Sturmian bounds for LiHeH⁵⁺ as a bent triatomic

Nuclei 1–3, of charges 3, 2, 1, are fixed in the xy plane with R₁₂ = 3, R₂₃ = 3 and an angle of 45° at 2, which the x axis bisects. An electron in ℝ³, at distances r₁, r₂, r₃ from them, has H = −½Δ − 3/r₁ − 2/r₂ − 1/r₃ in atomic units. We enclose its ground energy E.

Bounds are rounded outwards (lower ones down, upper ones up), and the ratios Mv/v up for E's lower bound and down for its upper one. Gaps and percentages of −E come from the printed bounds.

The point group is Cs, and no two sites are equivalent. The table gives the distances Rᵢⱼ, the potential of the other charges Zⱼ, and ⟨H⟩ (rounded up) in each nucleus's own 1s orbital. Distances, overlaps and matrices are shown rounded, but used unrounded.
site | to 1 | to 2 | to 3 | Σ Zⱼ/Rᵢⱼ | 1s energy
1 | 0 | 3 | 2.30 | 1.10 | −5.60
2 | 3 | 0 | 3 | 1.33 | −3.33
3 | 2.30 | 3 | 0 | 1.97 | −2.42
Site 1 gives E ≤ −5.60, and merging all 6 units of charge gives E ≥ −18.

In the inner product of −½Δ + k²/2, k/rᵢ = Σₙ Pᵢₙ/n, where Pᵢₙ projects on the n² Sturmians of shell n about site i (hydrogen orbitals, all with exponent k). So H ≥ −k²/2 exactly when K = Σ ZᵢPᵢₙ/n is at most k (Birman–Schwinger). Past shell N, replacing 1/n by 1/(N+1) raises K and gives a lower bound on E, while replacing it by 0 gives an upper bound. As Σₙ Pᵢₙ = 1, either leaves a finite matrix.

For N = 1, K ≤ 3 + ½Σ ZᵢPᵢ₁, and that sum's nonzero eigenvalues are those of Mᵢⱼ = S(Rᵢⱼ)Zⱼ, with the overlap S(R) = (1+kR)e^(−kR). For a positive v, the top one lies between the least and greatest (Mv)ᵢ/vᵢ (Collatz–Wielandt). At k = 4.6, S(2.30) = 0.00030 and the rest are under 0.0005. With v = 1 the greatest ratio is 3.001. So K ≤ 3 + 3.001/2 ≤ 4.6, and E ≥ −10.58.
For the upper bound, K ≥ Σ ZᵢPᵢ₁. At k = 2.95, S(2.30) = 0.0089 and S(3) = 0.0014. With v = 1 on {1} alone the least ratio is 3.000. So K reaches 3.000 ≥ 2.95, and E ≤ −4.35125.

More shells, with k tuned, give these bounds in interval arithmetic. Only functions invariant under Cs are needed, as the ground state is positive.
N | functions | tail 6/(N+1) | lower | upper | gap/(−E) | time
1 | 3 | 3 | −10.2 | −4.5 | 103% | 10 ms
2 | 12 | 2 | −8.01 | −4.50 | 63% | 9 ms
3 | 30 | 3/2 | −7.04 | −4.54 | 45% | 10 ms
4 | 60 | 6/5 | −6.50 | −4.67 | 33% | 20 ms
6 | 168 | 6/7 | −5.99 | −5.09 | 16% | 40 ms
8 | 360 | 2/3 | −5.80 | −5.33 | 8.5% | 80 ms
12 | 1092 | 6/13 | −5.68 | −5.50 | 3.3% | 1.1 s
14 | 1680 | 2/5 | −5.66 | −5.53 | 2.4% | 2.7 s
From N = 8 to 14 the gap falls like N^−2.3. At N = 14 the printed upper bound still doesn't beat site 1's single orbital, −5.60. An uncertified Ritz calculation in 183 Gaussians gives −5.61.

A cut only misprices the weight beyond it. Here, uncertified, are the N = 14 trial state's weights ⟨Pᵢₙ⟩ in percent, the Gaussians' ⟨1/rᵢ⟩ = −∂E/∂Zᵢ, and the same derivative of the N = 2 lower bound.
site | n=1 | 2 | 3 | 4 | 5 | 6 | 7 | 8 | 9 | n>9 | ⟨1/rᵢ⟩ | at N=2
1 | 98.2 | 1.8 | <0.1 | <0.1 | <0.1 | <0.1 | <0.1 | <0.1 | <0.1 | <0.1 | 3.00 | 4.00
2 | <0.1 | <0.1 | 0.2 | 1.3 | 6.2 | 14.7 | 16.6 | 10.4 | 8.4 | 42.2 | 0.335 | 1.33
3 | <0.1 | 0.2 | 2.1 | 9.9 | 20.3 | 17.2 | 9.7 | 7.9 | 5.2 | 27.5 | 0.439 | 1.33
So ⟨−½Δ⟩ ≈ −5.606 + 3×3.00 + 2×0.335 + 0.439 ≈ 4.5. Cutting only some sites from 8 shells to 2 drops the lower bound from −5.798 to −7.238 for {2} (26% of −E), −6.411 for {3} (11%) and −5.798 for {1} (the same to these digits).

Changing the charge of {2}, at N = 8:
charge | E
0.5 | [−5.19, −4.97]
1 | [−5.39, −5.09]
1.5 | [−5.60, −5.21]
2 | [−5.80, −5.33]
2.5 | [−6.01, −5.46]
3 | [−6.21, −5.58]
E is concave in it, with slope −⟨1/r₂⟩. So the chords from 2 to 0.5 and 3 prove 0.093 ≤ ⟨1/r₂⟩ ≤ 0.880.